The anatomy of a DQG certificate for the bromomethyl cation (H₂CBr⁺) with C–Br at 2.1 Å, (12e, 10o)

The model geometry is planar C2v, with these bond lengths in Å: C–Br 1.74; each C–H 1.10. Angle: H1–C–H2 121°. From there C–Br is set to 2.1 Å, the pieces moving rigidly. H is the Coulomb Hamiltonian of 12 electrons in the 10 natural orbitals of a ¹A₁ CASSCF/cc-pVDZ solution, with 15 inner orbitals (8 a₁, 1 a₂, 3 b₁, 3 b₂) kept full. This finite model is defined by its integrals in double precision, and its lower bounds say nothing about the continuum.

Orbitals (C2v labels; main atomic weights):
1 (b₂): Br 4p
2 (a₁): Br 4s
3 (a₁): σ(C–H); C 2s 52%, H 1s 37%
4 (b₂): σ(C–H); C 2p 60%, H 1s 38%
5 (a₁): σ(C–Br); Br 4p 53%, C 2p 37%
6 (b₁): π(C–Br); Br 4p 81%, C 2p 19%
7 (b₁): π*(C–Br); C 2p 78%, Br 4p 19%
8 (a₁): σ*(C–Br); Br 4p 45%, C 2p 37%
9 (b₂): σ*(C–H); H 1s 59%, C 2p 35%
10 (a₁): σ*(C–H); H 1s 57%, C 2s 24%

The determinant Φ with occupations |2222220000⟩ lies at −2610.9996 hartree. E is H's lowest singlet eigenvalue, in millihartree (mEh) from there, and −E will be called the correlation energy. Which spin and symmetry blocks of the D, Q and G conditions carry the lower bound, and which squares hold its slack?

Energy bounds are rounded outwards (lower ones down, upper ones up). The gaps and percentages that follow come from the printed numbers, except the channels' shares in Φ and Ψ, which are rounded to add up to 100%.

⟨H⟩ is linear in the one- and two-electron density matrices (the moments), so its minimum under conditions that every state obeys is a lower bound, here certified in interval arithmetic. The minimizing moments are called the optimum. With annihilators a, occupations n = a†a and their total N, ⟨B†B⟩ ≥ 0 for any linear combination B of monomials aa (D), a†a† (Q) or a†a (G). For aaa (T1) or a†aa (T2), the three-electron terms cancel in ⟨B†B + BB†⟩ ≥ 0. T2′ is ⟨B†B + CC†⟩ ≥ 0, where C is of type a†aa and B adds single annihilators to it. The moments are spin-invariant, and obey the sum rules ⟨X(N − 12)⟩ = ⟨XS_z⟩ = 0 for X = 1 or a†a. So the 12 electrons form 21 singlet and 45 triplet pairs, and the 8 holes 10 and 18. The singlet operators are P(p,q) = (a_p↑a_q↓ + a_q↑a_p↓)/√2, P(p,p) = a_p↑a_p↓ and C(p,q) = (a†_p↑a_q↑ + a†_p↓a_q↓)/√2, and the triplets are represented by R(p,q) = a_p↑a_q↑ and M(p,q) = a†_p↑a_q↓. Each condition thus splits into a singlet and a triplet channel, which are matrices with a row for each operator.

Full CI (3,644 ¹A₁ functions) gives a state Ψ with the leading weights |2222220000⟩ 0.902, |2222111100⟩ 0.029, |2222202000⟩ 0.019, |2222020200⟩ 0.016, |2211220011⟩ 0.0056, |2220220020⟩ 0.0038 and occupations 1.999, 1.998, 1.979, 1.976, 1.925, 1.917, 0.089, 0.077, 0.021, 0.019. Ψ proves E ≤ −120.302 and is numerically exact, so a lower bound's gap to that is its own slack. DQG gives E ≥ −141.8 in 0.6 s, a gap of 21.498 mEh, or 18% of the correlation energy.

The multipliers found write H − L = Σ w B†B, with L the bound and w ≥ 0 in mEh, up to the sum rules and the spin average. So in Φ the squares add up to −L = 141.8 mEh. These are the largest, with the leading terms of each normalized B (all such details are uncertified).
block | terms of B that annihilate Φ | its other terms | w | ⟨B†B⟩ in Φ | product
G singlet A₁ | 0.46 C(5,8) + 0.35 C(3,10) + 0.35 C(4,9) + … | −0.28 C(3,3) − 0.24 C(4,4) + 0.21 C(1,1) − 0.14 C(7,6) + 0.14 C(6,6) + … | 1409 | 0.050 | 70.5
G singlet A₁ | 0.62 C(4,9) + 0.46 C(3,10) + 0.29 C(10,10) + … | 0.23 C(4,4) + 0.19 C(3,3) − 0.15 C(5,5) − 0.10 C(1,1) − 0.09 C(6,6) + … | 867 | 0.012 | 10.4
Q singlet A₁ | 0.82 P†(3,3) + 0.35 P†(4,4) − 0.25 P†(2,8) + … | 0.10 P†(7,7) + 0.06 P†(10,10) + 0.05 P†(9,9) + 0.04 P†(8,8) − 0.02 P†(8,10) | 380 | 0.019 | 7.22
G singlet A₁ | 0.46 C(5,8) − 0.38 C(2,5) + 0.36 C(3,8) + … | 0.18 C(3,3) − 0.17 C(2,2) − 0.16 C(5,5) + 0.12 C(4,4) + 0.08 C(8,5) + … | 468 | 0.014 | 6.55
That is 67% of the sum.

In Ψ they add up to the gap, and the bound would be exact if every B annihilated Ψ. These are the largest there.
block | terms of B that annihilate Φ | its other terms | w | ⟨B†B⟩ in Ψ | product
G singlet A₁ | 0.46 C(5,8) + 0.35 C(3,10) + 0.35 C(4,9) + … | −0.28 C(3,3) − 0.24 C(4,4) + 0.21 C(1,1) − 0.14 C(7,6) + 0.14 C(6,6) + … | 1409 | 0.0016 | 2.25
G singlet B₁ | 0.63 C(3,7) + 0.40 C(5,7) + 0.39 C(3,6) + … | 0.08 C(7,3) − 0.03 C(10,6) + 0.03 C(7,5) − 0.02 C(8,6) | 294 | 0.0052 | 1.53
G singlet A₁ | 0.46 C(5,8) − 0.38 C(2,5) + 0.36 C(3,8) + … | 0.18 C(3,3) − 0.17 C(2,2) − 0.16 C(5,5) + 0.12 C(4,4) + 0.08 C(8,5) + … | 468 | 0.0029 | 1.36
G singlet A₁ | 0.62 C(4,9) + 0.46 C(3,10) + 0.29 C(10,10) + … | 0.23 C(4,4) + 0.19 C(3,3) − 0.15 C(5,5) − 0.10 C(1,1) − 0.09 C(6,6) + … | 867 | 0.0016 | 1.39
That is 30% of the sum.

Each channel's share of those two sums, over all its squares before rounding, and the bound without it:
channel | rows | in Φ | in Ψ | E ≥ without it | factor on the gap
D singlet | 55 | 5% | 4% | −145.2 | ×1.16
D triplet | 45 | < 1% | 4% | −144.3 | ×1.12
Q singlet | 55 | 14% | 14% | −159.3 | ×1.81
Q triplet | 45 | < 1% | 3% | −143.2 | ×1.07
G singlet | 100 | 68% | 56% | −672 | ×25.7
G triplet | 100 | 13% | 19% | −151.1 | ×1.43

Without the G singlet, the optimum violates G, for example on orbitals 5 [σ(C–Br)], 6 [π(C–Br)], 7 [π*(C–Br)] and 8 [σ*(C–Br)]. Take B₁ = a†₇↑a₆↑, B₂ = a†₅↑a₈↑ and B₃ = a†₅↓a₈↓.
rounded mean of | Ψ | optimum
B₁†B₁ = n₆↑(1−n₇↑) = n₆↑ − n₆↑n₇↑ | 0.954 | 0.704
B₂†B₂ = (1−n₅↑)n₈↑ = n₈↑ − n₅↑n₈↑ | 0.035 | 0.173
B₃†B₃ = (1−n₅↓)n₈↓ = n₈↓ − n₅↓n₈↓ | 0.035 | 0.173
B₁†B₂ = a†₆↑a₇↑a†₅↑a₈↑ = −a†₅↑a†₆↑a₈↑a₇↑ | 0.067 | 0.341
B₁†B₃ = a†₆↑a₇↑a†₅↓a₈↓ = −a†₅↓a†₆↑a₈↓a₇↑ | 0.095 | 0.332
B₂†B₃ = a†₈↑a₅↑a†₅↓a₈↓ = −a†₅↓a†₈↑a₈↓a₅↑ | 0.016 | −0.001
For B = B₁ − B₂ − B₃, the last column gives ⟨B†B⟩ = 0.704 + 0.173 + 0.173 − 2×0.341 − 2×0.332 − 2×0.001 = −0.298, against 0.732 in Ψ.

Without the Q singlet, the optimum violates Q, for example on orbital 1 [Br 4p]. For B = a†₁↑a†₁↓, B†B = (1−n₁↑)(1−n₁↓) = 1 − n₁↑ − n₁↓ + n₁↑n₁↓ has the rounded mean 0.000 in Ψ, but −0.016 in that optimum.

Without the G triplet, the optimum violates G, for example on orbital 3 [σ(C–H)]. For B = a†₃↑a₃↓, B†B = (1−n₃↑)n₃↓ = n₃↓ − n₃↑n₃↓ has the mean 0.006 in Ψ, but −0.003 in that optimum.

Without the D singlet, the optimum violates D, for example on orbitals 5 [σ(C–Br)], 8 [σ*(C–Br)] and 9 [σ*(C–H)]. Take B₁ = a₅↓a₅↑, B₂ = a₈↓a₈↑ and B₃ = a₉↓a₉↑.
rounded mean of | Ψ | optimum
B₁†B₁ = n₅↑n₅↓ | 0.943 | 0.940
B₂†B₂ = n₈↑n₈↓ | 0.019 | 0.023
B₃†B₃ = n₉↑n₉↓ | 0.005 | 0.003
B₁†B₂ = a†₅↑a†₅↓a₈↓a₈↑ | −0.125 | −0.145
B₁†B₃ = a†₅↑a†₅↓a₉↓a₉↑ | −0.006 | −0.049
B₂†B₃ = a†₈↑a†₈↓a₉↓a₉↑ | 0.002 | −0.003
For B = B₁ + 4B₂ + 4B₃, the last column gives ⟨B†B⟩ = 0.940 + 16×0.023 + 16×0.003 − 8×0.145 − 8×0.049 − 32×0.003 = −0.292, against 0.343 in Ψ.

Without the D triplet, the optimum violates D, for example on orbitals 4 [σ(C–H)] and 9 [σ*(C–H)]. For B = a₉↑a₄↑, B†B = n₄↑n₉↑ has the mean 0.0022 in Ψ, but −0.0016 in that optimum.

Dropping a single symmetry block of G gives these lower bounds, and factors on the gap.
symmetry | rows | singlet | triplet
A₁ | 38 | −664 (×25.3) | −150.3 (×1.40)
A₂ | 12 | −142.0 (×1.01) | −141.8 (×1.00)
B₁ | 20 | −146.7 (×1.23) | −142.0 (×1.01)
B₂ | 30 | −149.9 (×1.38) | −143.0 (×1.06)

Adding three-index channels to DQG, one at a time:
added | rows | E ≥ | gap closed | seconds
T1 doublet | 330 | −129.37 | 58% | 1.2
T1 quartet | 120 | −138.70 | 14% | 0.6
T2′ doublet | 1010 | −121.647 | 94% | 8.2
T2′ quartet | 450 | −129.58 | 57% | 1.4
all four | 1910 | −121.640 | 94% | 11